The Neumann gap of a polyomino of 15 squares

· · · A · ·
· B C D E F
G H I · J K
L · M · N ·
O · · · · ·

With ∂ψ/∂n = 0 on the boundary of these 15 unit squares, the continuum −∇² has λ₁ = 0. Bound λ₂. How good are the upper bounds from its area and moments?

Bounds are rounded outwards (lower ones down, upper ones up). Widths and ratios come from the printed bounds.

Let m be the mean of ψ on a square. Over adjacent pairs, Σ(m − m′)² ≤ ∫|∇ψ|², and the variance within the squares is at most ∫|∇ψ|²/π². Adding the variances between and within them gives 1/λ₂ ≤ 1/a + 1/π², where a is the gap of the squares' graph Laplacian.

Dropping HI and JK leaves a tree. Join every pair of squares by its path. By Cauchy–Schwarz, 15/a is at most the largest total length of the paths through one link.

link | smaller side | sizes | each side's summed distances to it | total length
CD | ADEFJKN | 7, 8 | 12, 18 | 7×8 + 8×12 + 7×18 = 278
BC | BGHLO | 5, 10 | 10, 22 | 5×10 + 10×10 + 5×22 = 260
DE | EFJKN | 5, 10 | 6, 27 | 5×10 + 10×6 + 5×27 = 245
BH | GHLO | 4, 11 | 6, 32 | 4×11 + 11×6 + 4×32 = 238
GH | GLO | 3, 12 | 3, 43 | 3×12 + 12×3 + 3×43 = 201
GL | LO | 2, 13 | 1, 55 | 2×13 + 13×1 + 2×55 = 149
EF | FK | 2, 13 | 1, 40 | 2×13 + 13×1 + 2×40 = 119
EJ | JN | 2, 13 | 1, 40 | 2×13 + 13×1 + 2×40 = 119
CI | IM | 2, 13 | 1, 34 | 2×13 + 13×1 + 2×34 = 107
LO | O | 1, 14 | 0, 68 | 14 + 68 = 82
FK | K | 1, 14 | 0, 53 | 14 + 53 = 67
JN | N | 1, 14 | 0, 53 | 14 + 53 = 67
IM | M | 1, 14 | 0, 47 | 14 + 47 = 61
AD | A | 1, 14 | 0, 37 | 14 + 37 = 51

So a ≥ 15/278 and λ₂ ≥ 0.0536. The full Laplacian has the diagonal (1, 2, 3, 3, 3, 2, 2, 3, 3, 3, 2, 2, 1, 1, 1). With 0.093 taken off it, the pivots are 0.907, 1.91, 2.38, 1.38, 2.18, 1.45, 1.91, 1.69, 1.28, 2.25, 0.396, 1.05, −0.171, 1.09, 0.00057. Only M's is negative, so a > 0.093 and λ₂ ≥ 0.0921. From above, try a bilinear ψ with these corner values:

  ·   ·   ·  −7  −6   ·   ·
  ·  10   7  −3  −9 −17 −19
 17  13   9   2 −13 −18 −20
 19  17  10   9 −20 −20 −20
 22  23  10  10 −21 −21   ·
 24  24   ·   ·   ·   ·   ·

Summed from A to O, ∫|∇ψ|² = (88 + 112 + 516 + 744 + 300 + 30 + 112 + 228 + 228 + 184 + 16 + 132 + 4 + 6 + 16)/6 = 1358/3, ∫ψ² = (1438 + 3478 + 762 + 1542 + 7458 + 12336 + 9856 + 5514 + 2130 + 11428 + 13696 + 14826 + 3424 + 15132 + 19468)/36 = 30622/9 and ∫ψ = 1/2. Without its mean, ψ gives λ₂ ≤ 0.134. On triangles of diameter h, Crouzeix–Raviart elements with Liu's correction, and conforming linear ones, give these lower and upper bounds:

h | edges | lower | upper | width/upper | time
1 | 104 | 0.102 | 0.138 | 26% | 8 ms
1/2 | 388 | 0.111 | 0.126 | 12% | 20 ms
1/4 | 1496 | 0.1158 | 0.1215 | 4.7% | 30 ms
1/8 | 5872 | 0.1175 | 0.1198 | 1.9% | 0.2 s (also bounding λ₃ to λ₆)

From the picture's lower left corner, the centroid is (29/10, 79/30), the variances of x and y are 299/100 and 1019/900, and their covariance is 17/25. So 3x + y, less its mean, gives λ₂ ≤ 0.312, which is 2.6 times the table's 0.1198. The disc of equal area (Szegő–Weinberger) gives 1.8412²π/15 ≤ 0.711, or 5.9 times.